Anticommutation bounds for the Γ model on a pair of 5-rings joined by one bond

With Pauli matrices X, Y, Z on 10 sites, H is the sum of
YᵢZⱼ + ZᵢYⱼ on i–j = 1–5, 6–7, 8–9
XᵢZⱼ + ZᵢXⱼ on i–j = 1–2, 3–4, 6–10
XᵢYⱼ + YᵢXⱼ on i–j = 1–6, 2–3, 4–5, 7–8, 9–10
Bound its lowest eigenvalue E₀.

Bounds, including those on the stars' eigenvalues, are rounded outwards (lower ones down, upper ones up). Percentages come from the printed bounds.

The 22 terms alone give E₀ ≥ −22×1 = −22. If strings P anticommute in pairs, (Σ cP)² = Σ c². Split H into such groups, and add up their minima:
  Y₁Z₅ + Z₁X₂ + X₁Y₆ ≥ −√3
  Z₁Y₅ + Y₄X₅ ≥ −√2
  Y₆Z₇ + Z₆X₁₀ + Y₁X₆ ≥ −√3
  Z₆Y₇ + X₇Y₈ ≥ −√2
  Y₈Z₉ + X₉Y₁₀ ≥ −√2
  Z₈Y₉ + Y₇X₈ ≥ −√2
  X₁Z₂ + X₂Y₃ ≥ −√2
  X₃Z₄ + X₄Y₅ ≥ −√2
  Z₃X₄ + Y₂X₃ ≥ −√2
  X₆Z₁₀ + Y₉X₁₀ ≥ −√2
So E₀ ≥ −2×√3 − 8×√2 ≥ −14.778.

Or split H into stars, each with half of each of one site's bonds. Their lowest eigenvalues are at least −1.708 for {1,6} and −1.367 for {2,3,4,5,7,8,9,10}, so E₀ ≥ −14.352.

From above, take a stabilizer state with X₁Y₆ = Y₁X₆ = X₂Y₃ = Y₂X₃ = X₄Y₅ = Y₄X₅ = X₇Y₈ = Y₇X₈ = X₉Y₁₀ = Y₉X₁₀ = −1. The other 12 terms average 0, as each anticommutes with one of these (Y₁Z₅ with X₁Y₆, Z₁Y₅ with X₁Y₆, Y₆Z₇ with Y₁X₆, Z₆Y₇ with X₁Y₆, Y₈Z₉ with Y₇X₈, Z₈Y₉ with X₇Y₈, X₁Z₂ with Y₁X₆, Z₁X₂ with X₁Y₆, …). So E₀ ≤ −10×1 = −10.

Diagonalization certifies −12.28863 ≤ E₀ ≤ −12.28862. Relative to that upper bound, the groups are 20% off, the stars 17% and the stabilizer state 19%. A moment bound minimizes ⟨H⟩ requiring only ⟨O†O⟩ ≥ 0, for O in the span of 1 and:
  the 30 single Paulis (225 moments after symmetry): E₀ ≥ −21.511, 75% off
  the 22 terms, knowing only which anticommute (Lovász): E₀ ≥ −14.309, 16% off
  the terms, with their true products (211 moments): E₀ ≥ −14.309, 16% off
  + all strings on a site or bond (1906 moments, 2 s): E₀ ≥ −12.986, 5.7% off
  + products of touching terms (2978 moments, 8 s): E₀ ≥ −12.514, 1.8% off

Uncertified means of each type of term:
term | Lovász | last relaxation | a ground state
YZ | −0.578 | −0.438 | −0.388
ZY | −0.610 | −0.551 | −0.517
XZ | −0.578 | −0.438 | −0.388
ZX | −0.610 | −0.551 | −0.517
XY | −0.717 | −0.662 | −0.692
YX | −0.718 | −0.653 | −0.679